Bottom of the lowest band, from local energies, in a hexagonal lattice with space group P6̄

A particle in the infinite continuum has H = −∇² + V, where

V = −0.4 C₁ − 0.1 C₂ − 0.1 C₃
C₁ = cos z
C₂ = [sin x − sin y − sin(x − y)] cos z
C₃ = sin(2x − y) − sin(x − 2y) − sin(x + y)

The coordinates are the phases bᵢ·r of the cell's reciprocal basis, so ∇² = ∂x² + ∂x∂y + ∂y² + 0.25∂z², with energies in units of ħ²b₁²/2m. Reciprocal vectors G = (h, j, l) have integer entries, and |G|² = h² + hj + j² + 0.25l². Bound the least energy E₀, which is measured from V's mean.

Bounds are rounded outwards (lower ones down, upper ones up). Percentages come from the printed numbers.

Term by term V ≥ −(0.4×1 + 0.1×3 + 0.1×3) = −1, and subdividing the cell proves V ≥ v = −0.692. To improve on E₀ ≥ −0.692, write H = (∇ + ∇S)†·(∇ + ∇S) + ε, with S real and periodic. Here ε = V + ∇²S − |∇S|² is the local energy of exp(−S). The first term is nonnegative and annihilates exp(−S), so min ε ≤ E₀ ≤ max ε (Barta).

Build S from C₁, C₂ and C₃. Each symmetrized wave C below has −∇²C = tC, so its coefficient in ∇Cᵢ·∇Cⱼ is that in CᵢCⱼ times (tᵢ + tⱼ − t)/2.

wave | t | size at most
C₁ | 0.25 | 1
C₂ | 1.25 | 3
C₃ | 3 | 3
C₄ = cos x + cos y + cos(x − y) | 1 | 3
C₅ = sin x − sin y − sin(x − y) | 1 | 3
C₆ = cos 2z | 1 | 1
C₇ = [cos x + cos y + cos(x − y)] cos 2z | 2 | 3
C₈ = [sin x − sin y − sin(x − y)] cos 2z | 2 | 3
C₉ = cos(2x − y) + cos(x − 2y) + cos(x + y) | 3 | 3
C₁₀ = [sin(2x − y) − sin(x − 2y) − sin(x + y)] cos z | 3.25 | 3
C₁₁ = cos 2x + cos 2y + cos(2x − 2y) | 4 | 3
C₁₂ = [cos(2x − y) + cos(x − 2y) + cos(x + y)] cos 2z | 4 | 3
C₁₃ = [cos 2x + cos 2y + cos(2x − 2y)] cos 2z | 5 | 3
C₁₄ = [cos(3x − y) + cos(2x − 3y) + cos(x + 2y)] cos z | 7.25 | 3
C₁₅ = [cos(3x − 2y) + cos(2x + y) + cos(x − 3y)] cos z | 7.25 | 3
C₁₆ = cos 3x + cos 3y + cos(3x − 3y) | 9 | 3
C₁₇ = cos(4x − 2y) + cos(2x − 4y) + cos(2x + 2y) | 12 | 3

C₁² = 1/2 + (1/2) C₆, so |∇C₁|² = 1/8 − (1/8) C₆
C₁C₂ = (1/2) C₅ + (1/2) C₈, so ∇C₁·∇C₂ = (1/8) C₅ − (1/8) C₈
C₁C₃ = C₁₀, so ∇C₁·∇C₃ = 0
C₂² = 3/4 − (1/2) C₄ + (3/4) C₆ − (1/2) C₇ + (1/2) C₉ − (1/4) C₁₁ + (1/2) C₁₂ − (1/4) C₁₃, so |∇C₂|² = 15/16 − (3/8) C₄ + (9/16) C₆ − (1/8) C₇ − (1/8) C₉ + (3/16) C₁₁ − (3/8) C₁₂ + (5/16) C₁₃
C₂C₃ = −(1/2) C₁₄ + (1/2) C₁₅, so ∇C₂·∇C₃ = (3/4) C₁₄ − (3/4) C₁₅
C₃² = 3/2 − C₉ + C₁₆ − (1/2) C₁₇, so |∇C₃|² = 9/2 − (3/2) C₉ − (3/2) C₁₆ + (3/2) C₁₇

For S = s₁C₁ + s₂C₂ + s₃C₃, ε has mean −0.125 s₁² − 0.9375 s₂² − 4.5 s₃², and its terms include C₁ times −0.4 − 0.25 s₁, C₂ times −0.1 − 1.25 s₂ and C₃ times −0.1 − 3 s₃.

The coefficients −1.6, −0.08 and −1/30 would make ∇²S cancel V. Tuned for a term-by-term estimate, S = −0.26 C₁ − 0.08 C₂ − 0.033 C₃ gives
ε = −0.0193505 − 0.335 C₁ − 0.001 C₃ + 0.0024 C₄ − 0.0052 C₅ + 0.00485 C₆ + 0.0008 C₇ + 0.0052 C₈ + 0.0024335 C₉ − 0.0012 C₁₁ + 0.0024 C₁₂ − 0.002 C₁₃ − 0.00396 C₁₄ + 0.00396 C₁₅ + 0.0016335 C₁₆ − 0.0016335 C₁₇.
The waves add up to at most 0.4414 in size, so E₀ ≥ −0.461.

Tuned for the true minimum, S = −0.7 C₁ − 0.082 C₂ − 0.034 C₃ gives
ε = −0.07275575 − 0.225 C₁ + 0.0025 C₂ + 0.002 C₃ + 0.0025215 C₄ − 0.01435 C₅ + 0.05746775 C₆ + 0.0008405 C₇ + 0.01435 C₈ + 0.0025745 C₉ − 0.00126075 C₁₁ + 0.0025215 C₁₂ − 0.00210125 C₁₃ − 0.004182 C₁₄ + 0.004182 C₁₅ + 0.001734 C₁₆ − 0.001734 C₁₇.
At (0, π, 0), ε ≈ −0.266, and subdivision proves −0.267 ≤ ε ≤ 0.24 everywhere.

Since min ε is concave in S, it can be maximized numerically, and then proved by subdivision. The listed waves join S in order of their terms' sizes in the last ε above. The shortfall is measured from the upper end of −0.20848 ≤ E₀ ≤ −0.20847, which Ritz's method and a Schur complement give in 476 fully symmetric functions (the ground state is positive, so it has that symmetry).

waves in S | rounded coefficients of C₁, C₂, C₃ | E₀ ≥ | relative shortfall | time
C₁, C₂ and C₃ | −0.70, −0.082, −0.034 | −0.266 | 28% | 78 ms
+ C₅, C₆ | −1.0, −0.05, −0.03 | −0.235 | 13% | 0.5 s
+ C₈, C₁₄, C₁₅ | −1.0, −0.06, −0.03 | −0.231 | 11% | 0.7 s
+ C₄, C₉, C₁₂, C₁₃, C₁₆ | −1.00, −0.047, −0.033 | −0.226 | 8.4% | 1.9 s
+ C₇, C₁₀, C₁₁, C₁₇ | −0.99, −0.064, −0.033 | −0.2182 | 4.7% | 0.97 s
+ 17 more from the previous row's ε | −1.1, −0.07, −0.03 | −0.2107 | 1.1% | 1.6 s

The dual of the first row minimizes the energy over densities subject only to the uncertainty relation ⟨−∇²⟩ ≥ (1/64) ⟨C₁⟩²/⟨1/8 − (1/8) C₆⟩ and those for other mixtures of C₁, C₂ and C₃. These means are uncertified:

mean of | relaxed density | ground state
C₁ | 0.73 | 0.71
C₂ | 0.62 | 0.18
C₃ | 0.12 | 0.10
−∇² | 0.10 | 0.10

Second-order perturbation theory gives −0.4²×(1/2)/0.25 − 0.1²×(3/4)/1.25 − 0.1²×(3/2)/3 ≈ −0.3310, which is provably too low, by about 59% of |E₀|.